Two equal rooms joined by one door

The hard box 0 < x < 10, 0 < y < 10 has a thin hard wall at x = 5, open for 0 < y < 9. Bound the lowest levels of the continuum −∇².

Bounds, including those on the lowest level's shift, are rounded outwards (lower ones down, upper ones up). Gaps and the shift come from the printed numbers.

Without the wall, the first levels are π²/50 = 0.1974 and π²/20 = 0.49348. With the door shut, the first is π²/20 = 0.49348. At energy E, the mode sin qy with q = mπ/10 has κ = √(q² − E), and with unit value at the wall and zero at both ends, its slope drops there by D = 2κ coth 5κ.

Weinstein's method lowers the levels by relaxing ψ = 0 on the wall to the single condition ∫gψ dy = 0. Take g = 6 on (9, 9.25) and 1 on (9.25, 10), so that G = ∫g sin qy dy = [6 cos(9q) − 5 cos(37q/4) − cos(10q)]/q. At E = 0.202:

m | κ | D | G | G²/D ≤
1 | 0.32141i | −0.02331 | 0.495 | −10.51
2 | 0.4391 | 0.9002 | −0.956 | 1.02
3 | 0.8284 | 1.658 | 1.353 | 1.11
4 | 1.1735 | 2.347 | −1.659 | 1.18
5 | 1.505 | 3.010 | 1.855 | 1.15
6 | 1.8306 | 3.661 | −1.929 | 1.02
7 | 2.1527 | 4.305 | 1.880 | 0.83
8 | 2.473 | 4.946 | −1.715 | 0.60
9 | 2.7915 | 5.583 | 1.448 | 0.38
10 | 3.1093 | 6.219 | −1.103 | 0.20

The later terms add at most 1.41, for a total of at most −1.61. A negative total means that the constraint removes the one level below E, so λ₁ ≥ 0.202. From above, let ψ solve −∇²ψ = Eψ in each room. Across the door it is piecewise linear, with 0 at the ends and 3 at 4.5 and 1 at 8.5. Its transform is F = [7/6 sin(9q/2) + 3/2 sin(17q/2) − 2 sin(9q)]/q². At E = 0.209:

m | κ | D | F | F²D ≤
1 | 0.3321204i | −0.059813 | 12.3131 | −9.068
2 | 0.4310 | 0.8855 | 0.817 | 0.592
3 | 0.8242 | 1.649 | −1.324 | 2.891
4 | 1.1705 | 2.341 | −0.133 | 0.042
5 | 1.503 | 3.006 | −0.046 | 0.007
6 | 1.8287 | 3.657 | 0.6705 | 1.645
7 | 2.15107 | 4.3021 | −0.49262 | 1.045
8 | 2.4713 | 4.943 | 0.150 | 0.112
9 | 2.790 | 5.580 | −0.2217 | 0.275
10 | 3.108 | 6.216 | 0.270 | 0.454

The later terms add at most 1.214, for a total of at most −0.791. This has the sign of ∫|∇ψ|² − Eψ², so λ₁ ≤ 0.209. With several functions of each kind the sums become matrices, whose negative eigenvalues count the levels. The first row below starts afresh, with a constant g on each piece of wall and a single hat function in each door, and later rows subdivide these, most finely near the wall's tips. Levels that the first row already fixes to within 0.05% are left out.

functions g, ψ | λ₁ | λ₃ | λ₅ | λ₁'s gap/shift | time
1, 1 | 0.201 to 0.215 | 0.509 to 0.781 | 0.986 to 1.000 | 4.8% | 90 ms
3, 3 | 0.2028 to 0.2079 | 0.513 to 0.640 | 0.9869 to 0.9942 | 1.8% | 0.1 s
6, 7 | 0.20313 to 0.20384 | 0.5146 to 0.5231 | 0.9869 to 0.9901 | 0.24% | 0.1 s
13, 15 | 0.203217 to 0.203297 | 0.5149 to 0.5160 | 0.9869 to 0.9875 | 0.028% | 0.2 s

The shift of λ₁ from the shut room is 0.2901 to 0.2903, and the table divides by the first. This shift is also the splitting from the lowest odd state, since that ignores the door.